The Neumann gap of a polyomino of 16 squares

· · · · A · · · ·
· · · B C D E F G
· · H I · · · · ·
· J K · · · · · ·
L M N O · · · · ·
· · · P · · · · ·

With ∂ψ/∂n = 0 on the boundary of these 16 unit squares, the continuum −∇² has λ₁ = 0. Bound λ₂. How good are the upper bounds from its area and moments?

Bounds are rounded outwards (lower ones down, upper ones up). Widths and ratios come from the printed bounds.

Let m be the mean of ψ on a square. Over adjacent pairs, Σ(m − m′)² ≤ ∫|∇ψ|², and the variance within the squares is at most ∫|∇ψ|²/π². Adding the variances between and within them gives 1/λ₂ ≤ 1/a + 1/π², where a is the gap of the squares' graph Laplacian.

Dropping MN leaves a tree. Join every pair of squares by its path. By Cauchy–Schwarz, 16/a is at most the largest total length of the paths through one link.

link | smaller side | sizes | each side's summed distances to it | total length
HI | HJKLMNOP | 8, 8 | 19, 24 | 8×8 + 8×19 + 8×24 = 408
BI | ABCDEFG | 7, 9 | 17, 27 | 7×9 + 9×17 + 7×27 = 405
HK | JKLMNOP | 7, 9 | 12, 32 | 7×9 + 9×12 + 7×32 = 395
BC | ACDEFG | 6, 10 | 11, 36 | 6×10 + 10×11 + 6×36 = 386
CD | DEFG | 4, 12 | 6, 47 | 4×12 + 12×6 + 4×47 = 308
DE | EFG | 3, 13 | 3, 59 | 3×13 + 13×3 + 3×59 = 255
JK | JLM | 3, 13 | 3, 47 | 3×13 + 13×3 + 3×47 = 219
KN | NOP | 3, 13 | 3, 47 | 3×13 + 13×3 + 3×47 = 219
EF | FG | 2, 14 | 1, 72 | 2×14 + 14×1 + 2×72 = 186
JM | LM | 2, 14 | 1, 60 | 2×14 + 14×1 + 2×60 = 162
NO | OP | 2, 14 | 1, 60 | 2×14 + 14×1 + 2×60 = 162
FG | G | 1, 15 | 0, 86 | 15 + 86 = 101
LM | L | 1, 15 | 0, 74 | 15 + 74 = 89
OP | P | 1, 15 | 0, 74 | 15 + 74 = 89
AC | A | 1, 15 | 0, 56 | 15 + 56 = 71

So a ≥ 2/51 and λ₂ ≥ 0.0390. The full Laplacian has the diagonal (1, 2, 3, 2, 2, 2, 1, 2, 2, 2, 3, 1, 3, 3, 2, 1). With 0.054 taken off it, the pivots are 0.946, 1.95, 1.38, 1.22, 1.13, 1.06, 0.00037, 1.95, −179, 1.95, 1.92, 0.946, 1.24, 1.13, 1.06, 0.0011. Only I's is negative, so a > 0.054 and λ₂ ≥ 0.0537. From above, try a bilinear ψ with these corner values:

  ·   ·   ·   ·   7   6   ·   ·   ·   ·
  ·   ·   ·   2   5   8  14  18  20  21
  ·   ·  −5  −1   2   9  14  18  20  21
  · −10  −8  −5  −1   ·   ·   ·   ·   ·
−11 −11 −10 −11 −12   ·   ·   ·   ·   ·
−11 −11 −11 −12 −12   ·   ·   ·   ·   ·
  ·   ·   · −13 −13   ·   ·   ·   ·   ·

Summed from A to P, ∫|∇ψ|² = (22 + 108 + 172 + 184 + 96 + 24 + 6 + 148 + 148 + 28 + 118 + 0 + 4 + 12 + 4 + 6)/6 = 180, ∫ψ² = (1528 + 198 + 1378 + 4648 + 9264 + 13008 + 15132 + 886 + 130 + 3436 + 2656 + 4356 + 4162 + 4362 + 4972 + 5628)/36 = 2104 and ∫ψ = 0. Without its mean, ψ gives λ₂ ≤ 0.0856. On triangles of diameter h, Crouzeix–Raviart elements with Liu's correction, and conforming linear ones, give these lower and upper bounds:

h | edges | lower | upper | width/upper | time
1 | 112 | 0.0641 | 0.0858 | 25% | 10 ms
1/2 | 416 | 0.0692 | 0.0780 | 11% | 20 ms
1/4 | 1600 | 0.0715 | 0.0751 | 4.8% | 30 ms
1/8 | 6272 | 0.0725 | 0.0740 | 2.0% | 0.2 s (also bounding λ₃ to λ₆)

From the picture's lower left corner, the centroid is (31/8, 51/16), the variances of x and y are 901/192 and 1765/768, and their covariance is 271/128. So 3x + 2y, less its mean, gives λ₂ ≤ 0.170, which is 2.3 times the table's 0.0740. The disc of equal area (Szegő–Weinberger) gives 1.8412²π/16 ≤ 0.666, or 9.0 times.